Ground-state phase diagram of the hard-core lattice gas on the star lattice

The infinite star lattice has sites (0,−5), (−5,0), (5,0), (3,1), (1,3), (0,5), repeated with periods (4,4) and (−4,8), with metric R² = x² + xy + y². Each site has an occupation n = 0 or 1, and H = Σ V nᵢnⱼ − Σ μ nᵢ, counting each pair once, with couplings labelled by symmetry class. No two particles may form a pair of class 1, 2 or 3.

class | R² | example | pairs per site
1 | 3 | (5,0) to (3,1) | 1
2 | 4 | (3,1) to (1,3) | 1/2
3 | 13 | (5,0) to (1,3) | 2
4 | 25 | (5,0) to (0,5) | 1
5 | 27 | (7,0) to (1,3) | 1
6 | 28 | (5,0) to (−1,4) | 1

Bound the ground-state energy per site, E₀, for all real V₄, V₅, V₆ and μ.

With spatial averages θ = ⟨n⟩ and P = ⟨nᵢnⱼ⟩, the energy per site is E = −μθ + V₄P₄ + V₅P₅ + V₆P₆. An inequality that holds in every state of a small cluster can be averaged over all the cluster's symmetry images. That makes it a linear constraint on these moments in any configuration, periodic or not. Below, a, b, c, … are the values on a cluster's sites, in order, and brackets give the classes of their pairs.

On the pair a (7,0), b (1,3) [in class 5], L₁ = ⟨b(1−a)⟩ = θ − P₅ ≥ 0.
On the right triangle a (4,−1), b (5,0), c (0,5) [ab excluded; bc in class 4; ac in 6], the integer N = a+b−c has ⟨N⟩ = θ and ⟨N²⟩ = 3θ − 2P₄ − 2P₆, so N(N−1) ≥ 0 gives L₂ = θ − P₄ − P₆ ≥ 0.
On a (4,−1), b (5,0), c (7,0), d (3,1), e (1,3) [ab, ac, ad, ae, bc, bd, be, cd, de excluded; ce in 5], N = a+b+c+d+e has ⟨N⟩ = 5θ and ⟨N²⟩ = 5θ + 2P₅, so (N−1)(N−2) ≥ 0 gives L₃ = 1 − 5θ + P₅ ≥ 0.
On a (4,−3), b (4,−1), c (5,0), d (7,0), e (3,1), f (1,3) [ab, ac, ae, bc, bd, be, bf, cd, ce, cf, de, ef excluded; ad, af, df in 5], N = a+b+c+d+e+f has ⟨N⟩ = 6θ and ⟨N²⟩ = 6θ + 6P₅, so (N−1)(N−2) ≥ 0 gives L₄ = 1 − 6θ + 3P₅ ≥ 0.
On a (4,−1), b (5,0), c (3,1), d (1,3), e (−1,4), f (0,5) [ab, ac, ad, bc, bd, cd, ce, cf, de, df, ef excluded; ae, bf in 4; af, be in 6], N = a+b+c+d+e+f has ⟨N⟩ = 6θ and ⟨N²⟩ = 6θ + 4P₄ + 4P₆, so (N−1)(N−2) ≥ 0 gives L₅ = 1 − 6θ + 2P₄ + 2P₆ ≥ 0.
On a (3,−4), b (−3,−1), c (4,−1), d (3,1), e (−4,3), f (1,3), g (−3,4), k (−1,4), add these lines, whose means follow the arrows:
  3(d + g) + a + b − 2(c + e + f + k) → 0
  2(ck + ef) + ad + bg → 6P₄
  −4ab − 8dg → −12P₅
  3(af + bk) − 3(cg + de) → 0, in a further class 7, with R² = 39
  2ce − (ak + bf) → 0, in a further class 8′, with R² = 48
Over 37 allowed states the least sum is −2, so L₆ = 1 + 3P₄ − 6P₅ ≥ 0.
On a (3,−4), b (−3,−1), c (4,−1), d (5,0), e (3,1), f (−4,3), g (1,3), k (−3,4), l (−1,4), m (−5,5), o (0,5), add:
  2(a + b + e + k + o) + d + m → 12θ
  −(do + mo) → −2P₄
  −4(ab + ek) → −8P₅
  −(ad + bm + dl + gm) − 2(co + fo) → −8P₆
  2(ag + bl) − 2(ck + ef) → 0, in class 7
  2cf − (al + bg) → 0, in class 8′
Over 94 allowed states the least sum is 0, so L₇ = 6θ − P₄ − 4P₅ − 4P₆ ≥ 0.
On the sites of L₇, add:
  4(a + b) + 2o + d + m → 12θ
  −(do + mo) − 2(ae + bk) → −6P₄
  −4ab → −4P₅
  −(dl + gm) − 2(co + fo) − 3(ad + bm) → −12P₆
  2cf − (al + bg) → 0, in class 8′
Over 94 allowed states the least sum is 0, so L₈ = 6θ − 3P₄ − 2P₅ − 6P₆ ≥ 0.
On a (1,−4), b (3,−4), c (−1,−3), d (4,−3), e (−3,−1), f (4,−1), g (5,0), k (−4,1), l (3,1), m (−4,3), o (1,3), p (−3,4), r (−1,4), add:
  5(b + r) − (a + c + d + e + f + k + l + m + o + p) → 0
  ak + cd + ep + mo − 5(bl + fr) → −6P₄
  −6(bg + gr) → −12P₆
  al + am + bk + cf + cp + de + er + fp + ko + lm − 5(bo + dr) → 0, in class 7
Over 126 allowed states the least sum is −2, so L₉ = 1 − 3P₄ − 6P₆ ≥ 0.
On a (4,−3), b (−3,−1), c (4,−1), d (5,0), e (7,0), f (−4,1), g (3,1), k (−4,3), l (1,3), m (−3,4), o (−1,4), p (−5,5), r (0,5), add:
  b + c − (a + f + g) → −θ
  −(dr + kl) − 2(bm + co) → −6P₄
  ae + al + fo + gm → 4P₅
  −(do + lp) − 2cr → −4P₆
  ab − er → 0, in class 7
  fr − eo → 0, in a further class 8, with R² = 48
  af − bl → 0, in class 8′
  fg − bc → 0, in a further class 9, with R² = 49
Over 134 allowed states the least sum is −1, so L₁₀ = 1 − θ − 6P₄ + 4P₅ − 4P₆ ≥ 0.
On a (1,−4), b (−1,−3), c (−3,−1), d (4,−1), e (−5,0), f (−4,1), g (3,1), k (−4,3), l (1,3), m (−3,4), o (−1,4), p (−5,5), r (0,5), add:
  2p + a + c + d + k + l + m − (f + o) − 2(b + g) → 2θ
  −2(af + do + ep + pr) − 4(cm + kl) → −16P₄
  2(bk + fo + gm) → 6P₅
  −3(cp + em + kr + lp) → −12P₆
  ag + bd − (bm + gk) → 0, in class 7
  2bg − (am + dk) → 0, in class 8′
  bo + fg − (al + cd) → 0, in class 9
Over 136 allowed states the least sum is −2, so L₁₁ = 1 + θ − 8P₄ + 3P₅ − 6P₆ ≥ 0.
On a (5,−5), b (1,−4), c (3,−4), d (4,−3), e (−3,−1), f (4,−1), g (5,0), k (7,0), l (−4,1), m (3,1), o (1,3), p (−3,4), r (−1,4), s (0,5), add:
  a + c + r + s − (f + m) − 2(d + g + o) → −4θ
  −(ag + gs) − 2(bl + cm + ep + fr) → −10P₄
  2(dk + do + ko) + bf + ce + lr + mp → 10P₅
  −(cg + gr) − 2(am + fs) → −6P₆
  2(de + lo) + bm + fp − (co + dr) − 2(ak + ks) → 0, in class 7
  2(bg + gp) + ae + ls − (ao + ds) − 2(ck + kr) → 0, in class 8
Over 206 allowed states the least sum is −2, so L₁₂ = 1 − 2θ − 5P₄ + 5P₅ − 3P₆ ≥ 0.

These, with the obvious P₄ ≥ 0, P₅ ≥ 0 and P₆ ≥ 0, enclose a polytope with 17 vertices. As E is linear, its least value at a vertex bounds E₀ from below.

vertex | k with Lₖ = 0 | θ | P₄ | P₅ | P₆ | E
I | 4, 5 | 1/6 | 0 | 0 | 0 | −μ/6
II | 1, 2, 7, 8 | 0 | 0 | 0 | 0 | 0
III | 2, 4, 8, 9 | 1/6 | 0 | 0 | 1/6 | (V₆ − μ)/6
IV | 2, 3, 4, 9, 11 | 2/9 | 1/9 | 1/9 | 1/9 | (V₄ + V₅ + V₆ − 2μ)/9
V | 3, 4, 5, 9 | 2/9 | 0 | 1/9 | 1/6 | (2V₅ + 3V₆ − 4μ)/18
VI | 1, 5, 6 | 1/6 | 0 | 1/6 | 0 | (V₅ − μ)/6
VII | 1, 2, 3, 5, 11 | 1/4 | 1/4 | 1/4 | 0 | (V₄ + V₅ − μ)/4
VIII | 1, 2, 3, 5, 6, 7, 8, 9 | 1/4 | 1/6 | 1/4 | 1/12 | (2V₄ + 3V₅ + V₆ − 3μ)/12
IX | 2, 4, 10, 11, 12 | 1/6 | 1/12 | 0 | 1/12 | (V₄ + V₆ − 2μ)/12
X | 4, 12 | 1/6 | 2/15 | 0 | 0 | (4V₄ − 5μ)/30
XI | 5, 6, 7, 8, 9 | 2/9 | 0 | 1/6 | 1/6 | (3V₅ + 3V₆ − 4μ)/18
XII | 1, 6, 7 | 1/6 | 0 | 1/6 | 1/12 | (2V₅ + V₆ − 2μ)/12
XIII | 2, 10, 11, 12 | 1/7 | 1/7 | 0 | 0 | (V₄ − μ)/7
XIV | 3, 4, 5 | 2/9 | 1/6 | 1/9 | 0 | (3V₄ + 2V₅ − 4μ)/18
XV | 3, 4, 11 | 2/9 | 7/36 | 1/9 | 0 | (7V₄ + 4V₅ − 8μ)/36
XVI | 4, 10, 11 | 4/21 | 1/6 | 1/21 | 0 | (7V₄ + 2V₅ − 8μ)/42
XVII | 4, 10, 12 | 7/39 | 2/13 | 1/39 | 0 | (6V₄ + V₅ − 7μ)/39

Periodic structures realize these:
I: particles only where x + 2y ≡ 2 mod 6 (6-site cell).
II: the empty lattice.
III: particles only where x − y ≡ 2 mod 8 (12-site cell).
IV: particles only where x + y ≡ 1 mod 6 (18-site cell).
V: particles only where 8x + y ≡ 1, 11 mod 18 (18-site cell).
VI: particles only at (3,1), (−3,4), (0,7), with periods (12,0), (0,12) (18-site cell).
VII: particles only at (−1,−3), (4,−3), (7,0), (−4,3), (1,3), (1,8), with periods (8,8), (−8,16) (24-site cell).
VIII: particles only where 4x − y ≡ 1, 5, 19, 23, 28, 44 mod 48 (24-site cell).
IX: particles only where y ≡ 1, 11 mod 16 (24-site cell).
X: particles only where 11x + y ≡ 1, 11, 16 mod 30 (30-site cell).
XI: particles only at (0,−5), (4,−3), (−8,−1), (7,0), (−4,1), (1,3), (9,4), (−1,9), with periods (16,−8), (4,16) (36-site cell).
XII: particles only at (4,−3), (−8,−1), (7,0), (1,3), (9,4), (−1,9), with periods (16,−8), (4,16) (36-site cell).
XIII: particles only at (7,−7), (−8,−3), (−4,3), (1,3), (11,4), (1,8), with periods (20,−4), (4,16) (42-site cell).
XIV: particles only at (8,−9), (0,−7), (3,−4), (7,0), (17,0), (−9,1), (−4,1), (1,3), (7,5), (−7,7), (1,8), (0,19), with periods (12,12), (−12,24) (54-site cell).
XV: particles only at (8,−9), (0,−7), (−7,−5), (12,−5), (3,−4), (−7,0), (7,0), (−4,3), (1,3), (7,5), (12,5), (−9,8), (1,8), (5,12), (−9,13), (−4,13), with periods (24,0), (0,24) (72-site cell).

No structure was found for XVI or XVII, so the bounds do not meet everywhere. At μ = 1, V₄ = −2, V₅ = 2, V₆ = 0, for example, XVII and X give −17/39 ≤ E₀ ≤ −13/30, a gap of 0.43% of the range of the realized vertices' energies, −13/30 to 1/6. A realized vertex is a ground state wherever no adjacent vertex (in brackets) is lower, for example:
XIII: μ ≥ V₄ (II), 3V₄ + 7V₅ ≥ 3μ (VII), 7V₆ ≥ 5V₄ + 2μ (IX), 2V₄ + 5μ ≤ 0 (X), V₄ + 2V₅ ≥ 2μ (XVI), 3V₄ + 7V₅ ≥ 10μ (XVII).
XIV: μ ≥ 3V₄ + 2V₅ (I), V₆ ≥ V₄ (V), 3V₄ + 5V₅ ≥ μ (VII), V₄ ≥ 0 (XV).
XV: 4V₆ ≥ 3V₄ (IV), 2V₄ + 5V₅ ≥ μ (VII), V₄ ≤ 0 (XIV), 8μ ≥ 7V₄ + 16V₅ (XVI).

The last table starts from the box in which each moment has its own range, and admits the Lₖ by cluster size. It counts the region's vertices and those that a structure realizes. The searches whose results were kept took 0.6 s, with candidate clusters and inequalities already listed.

inequalities | vertices | realized | relative volume
none | 16 | 1 | 5350
up to 2 sites | 12 | 1 | 2680
up to 3 sites | 7 | 1 | 669
up to 5 sites | 7 | 2 | 1.70
up to 6 sites | 11 | 7 | 1.18
up to 8 sites | 14 | 8 | 1.14
up to 11 sites | 15 | 10 | 1.02
up to 13 sites | 16 | 14 | 1.0001
up to 14 sites | 17 | 15 | 1.0000